XY network of seven spins with a mode that reaches one spin

With Pauli matrices X, Y, Z, and no cut-off on the quanta, whose energy is the unit,
H = h + a†a + gV(a + a†), g = 2,
h = 0.5(Z₁ + Z₂ + Z₃ + Z₄ + Z₅ + Z₆ + Z₇) − 0.5(X₁X₂ + Y₁Y₂ + X₂X₃ + Y₂Y₃ + X₃X₄ + Y₃Y₄ + X₃X₆ + Y₃Y₆ + X₃X₇ + Y₃Y₇ + X₄X₅ + Y₄Y₅ + X₄X₆ + Y₄Y₆ + X₅X₆ + Y₅Y₆),
V = X₇.
Enclose the lowest energy E.

Bounds are rounded outwards (lower ones down, upper ones up). Gaps come from the printed numbers.

h has the lowest level −5.740. With |A|² = A†A, dropping |a + gV|² leaves h − 4V² ≥ −9.741, where
V² = 1.
The bound ignores the commutators
C = [h, V] = iY₇ + iY₃Z₇,
D = [V, C] = −2Z₇ + 2Y₃Y₇,
C†C = 2.

Eigenstates have ⟨[H, Va]⟩ = ⟨(C − V)a − gV²⟩ = 0. Adding cg times this and its adjoint turns the square into |a + g(1 − c)V − gcC|², and leaves h − g²[(1 + c²)V² − c(1 − c)D + c²C†C]. Its lowest level, a lower bound on E for any c, is at least −9.568 at c = 0.02, −9.495 at 0.03, −9.381 at 0.05, −9.558 at 0.1 and −10.034 at 0.15 (near the best of eleven values tried, 90 ms in all). For c = 0.05 the operator is
h − 4.01V² + 0.19D − 0.01C†C = −4.03 + 0.5(Z₁ + Z₂ + Z₃ + Z₄ + Z₅ + Z₆) + 0.12Z₇ − 0.5(X₁X₂ + Y₁Y₂ + X₂X₃ + Y₂Y₃ + X₃X₄ + Y₃Y₄ + X₃X₆ + Y₃Y₆ + X₃X₇ + X₄X₅ + Y₄Y₅ + X₄X₆ + Y₄Y₆ + X₅X₆ + Y₅Y₆) − 0.12Y₃Y₇.

The adiabatic bound works with the coordinate q = (a + a†)/2 instead. The zero-point energy of an oscillator of frequency κ gives a†a ≥ (1 − κ²)q² − (1 − κ)/2, and what is left can be minimized at each q. The lowest level of h + 4qV is concave in q, so it lies above its chords, and its slope is at most 4 in size. At q = 0, ±0.4, …, ±2.4 it is at least −5.741, −6.985, −8.54, −10.121, −11.711, −13.305, −14.9. With κ = 0.05 the worst piece is −5.335 − 3.985q + 0.9975q² − 0.475, at q ≈ 1.997, so E ≥ −9.791. A finer and wider grid gives −9.790 at κ = 0.05, and a coherent state at q = 2 gives E ≤ −9.304.

Ritz gives −6.996 with 1 quantum, −7.790 with 2, −8.690 with 4, −9.245 with 8 and −9.306035 with 16. From below, E ≥ x if every 128×128 pivot Fₙ = h + n − x − (n + 1)g²VFₙ₊₁⁻¹V is positive, where a completed square shows Fₙ ≥ n/2 for large n. With that and Ritz at 37 quanta, E is in [−9.3060464, −9.3060463] (0.8 s). Relative to the shift from h's level (≈ 3.57) the gaps are 12% (square), 2.1% (commutator) and 14% (adiabatic).

uncertified means | h | D
lowest level at c = 0 | −5.74 | 2.35
at c = 0.05 | −5.65 | 1.55
Ritz state, with ⟨a†a⟩ ≈ 4.0 | −5.33 | 0.24

As g varies, with the lower bounds on the left:
g | square | commutator (c) | adiabatic (κ) | E | coherent state
0.5 | −5.991 | −5.928 (0.2) | −6.049 (0.6) | [−5.880, −5.879] | −5.764
1 | −6.741 | −6.521 (0.2) | −6.806 (0.25) | [−6.423, −6.422] | −6.368
1.5 | −7.991 | −7.650 (0.1) | −8.046 (0.1) | [−7.582, −7.581] | −7.573
2 | −9.741 | −9.381 (0.05) | −9.790 (0.05) | [−9.307, −9.306] | −9.304
3 | −14.741 | −14.312 (0.03) | −14.787 (0.05) | [−14.290, −14.289] | −14.289
4 | −21.741 | −21.376 (0.02) | −21.784 (0) | [−21.284, −21.283] | −21.283